The scattering length of the potential r(1 + r)e^(−r) in the s wave, bounded by its Born series

In the continuum in three dimensions, H = −∇² + g v(r) (ħ = 1, mass ½), with v(r) = r(1 + r)e^(−r). At zero energy and ℓ = 0 the radial function R approaches 1 − a/r. How tightly do N Born terms confine a at g = 0.25 and g = −0.132, and what changes with v multiplied by e^(−r)?

Bounds are rounded outwards (lower ones down, upper ones up), as is the limit on the eigenvalues x, but coefficients in formulas go to the nearest. Percentages, except shares of μ, come from the printed numbers.

Expand r R = Σ(−g)ⁿfₙ from the free solution f₀ = r. Later orders are bounded and solve −fₙ₊₁″ = v fₙ with fₙ₊₁(0) = 0. Then a = m₀g − m₁g² + m₂g³ − …, with mₙ = fₙ₊₁(∞).

v f₀ = (r² + r³)e^(−r)
f₁ = 30 − (30 + 22r + 7r² + r³)e^(−r)
m₀ = 30
v f₁ = (30r + 30r²)e^(−r) − (30r + 52r² + 29r³ + 8r⁴ + r⁵)e^(−2r)
f₂ = 1365/8 − (240 + 150r + 30r²)e^(−r) + (555/8 + 199r/2 + 241r²/4 + 19r³ + 13r⁴/4 + r⁵/4)e^(−2r)
m₁ = 1365/8 = 170.625
v f₂ = (1365r/8 + 1365r²/8)e^(−r) − (240r + 390r² + 180r³ + 30r⁴)e^(−2r) + (555r/8 + 1351r²/8 + 639r³/4 + 317r⁴/4 + 89r⁵/4 + 7r⁶/2 + r⁷/4)e^(−3r)
f₃ = 2240575/2187 − (1365 + 6825r/8 + 1365r²/8)e^(−r) + (795/2 + 1095r/2 + 300r² + 75r³ + 15r⁴/2)e^(−2r) − (249305/4374 + 735451r/5832 + 78947r²/648 + 64217r³/972 + 7063r⁴/324 + 53r⁵/12 + 14r⁶/27 + r⁷/36)e^(−3r)
m₂ = 2240575/2187 ≈ 1024.497
m₃ ≈ 6188.755, m₄ ≈ 37415.12, m₅ ≈ 226225.0

These are moments of a positive measure μ on the eigenvalues x of the Birman–Schwinger kernel K = √v (−∇²)⁻¹ √v, and a = ∫ g dμ/(1 + gx). Here Tr K = 8 and Tr K² = 75/2 = 37.5, which exceeds each x², so 0 < x < 1/0.163. For g > −0.163, Jensen's inequality for dμ shows that 30g/(1 + 91g/16) is below a for repulsion and above it for attraction. For x dμ it gives a ≤ 30g − (1365g²/8)/(1 + 6.00438g). For (1 − 0.163x)dμ, whose mean is (m₁ − 0.163m₂)/(m₀ − 0.163m₁) ≈ 1.65986, it gives a ≥ 2.99972g/(1 + 1.65986g) + 27.0003g/(1 + 1000g/163). With m₀m₂ − m₁² = 75676975/46656, m₀m₃ − m₁m₂ ≈ 10858 and m₁m₃ − m₂² ≈ 6362.2, the two-point Gauss rule sharpens the first formula to (30g + 30.1959g²)/(1 + 6.69403g + 3.92239g²). Decimals are shown rounded, while these formulas, the Born sums and the bounds use unrounded ones. The tables use such rules for N moments, fixing nodes at the ends of the range as needed (Radau, Lobatto), and gaps are relative to a as found by direct integration.

At g = 0.25 the series diverges, its radius being below m₀/m₁ ≈ 0.1758:
N | Born sum | lower | upper | gap
1 | 7.500 | 2.96 | 7.50 | 141%
2 | −3.164 | 3.09 | 3.292 | 6.3%
3 | 12.84 | 3.194 | 3.237 | 1.3%
4 | −11.33 | 3.21628 | 3.2253 | 0.28%
5 | 25.21 | 3.21655 | 3.216942 | 0.012%
6 | −30.02 | 3.21690503 | 3.216927 | 0.00068%
Direct integration (uncertified) gives 3.21690578, so the upper bound has 93% of the slack at N = 4.

At g = −0.132 the sector has no bound state, since 0.132 < 0.163:
N | Born sum | lower | upper | gap
1 | −3.960 | −20.9 | −3.9 | 91%
2 | −6.933 | −19.60 | −15.8 | 20%
3 | −9.289 | −19.25 | −18.29 | 5.2%
4 | −11.17 | −18.97 | −18.5883 | 2.1%
5 | −12.67 | −18.623 | −18.59546 | 0.15%
6 | −13.86 | −18.59669 | −18.5957047 | 0.0053%
Direct integration (uncertified) gives −18.5957078, so the four-term sum misses by 40% and the Gauss rule by 0.040%.

With v multiplied by e^(−r):
v f₀ = (r² + r³)e^(−2r)
f₁ = 9/8 − (9/8 + 13r/8 + r² + r³/4)e^(−2r)
m₀ = 9/8 = 1.125
v f₁ = (9r/8 + 9r²/8)e^(−2r) − (9r/8 + 11r²/4 + 21r³/8 + 5r⁴/4 + r⁵/4)e^(−4r)
f₂ = 2025/4096 − (45/64 + 27r/32 + 9r²/32)e^(−2r) + (855/4096 + 1189r/2048 + 167r²/256 + 97r³/256 + 15r⁴/128 + r⁵/64)e^(−4r)
m₁ = 2025/4096 ≈ 0.4943848
m₂ = 4119541/17915904, m₃ ≈ 0.1076397
Now Tr K = 5/8 = 0.625, so 0 < x < 1/1.6. For g > −1.6, 0.847552g/(1 + 298169g/787320) + 0.277448g/(1 + 5g/8) ≤ a ≤ 9g/8 − (2025g²/4096)/(1 + 0.465099g). At g = 0.25 that is 0.253550 ≤ a ≤ 0.2535695, around the integrated 0.2535673475, a gap of 0.0077% instead of 1.3%. The Gauss rule (9g/8 + 0.0906079g²)/(1 + 0.519994g + 0.0241237g²) gives a ≥ 0.2535673408. Numerically, the largest x is 1/2.134 instead of 1/0.1654, and its share of μ 93% again.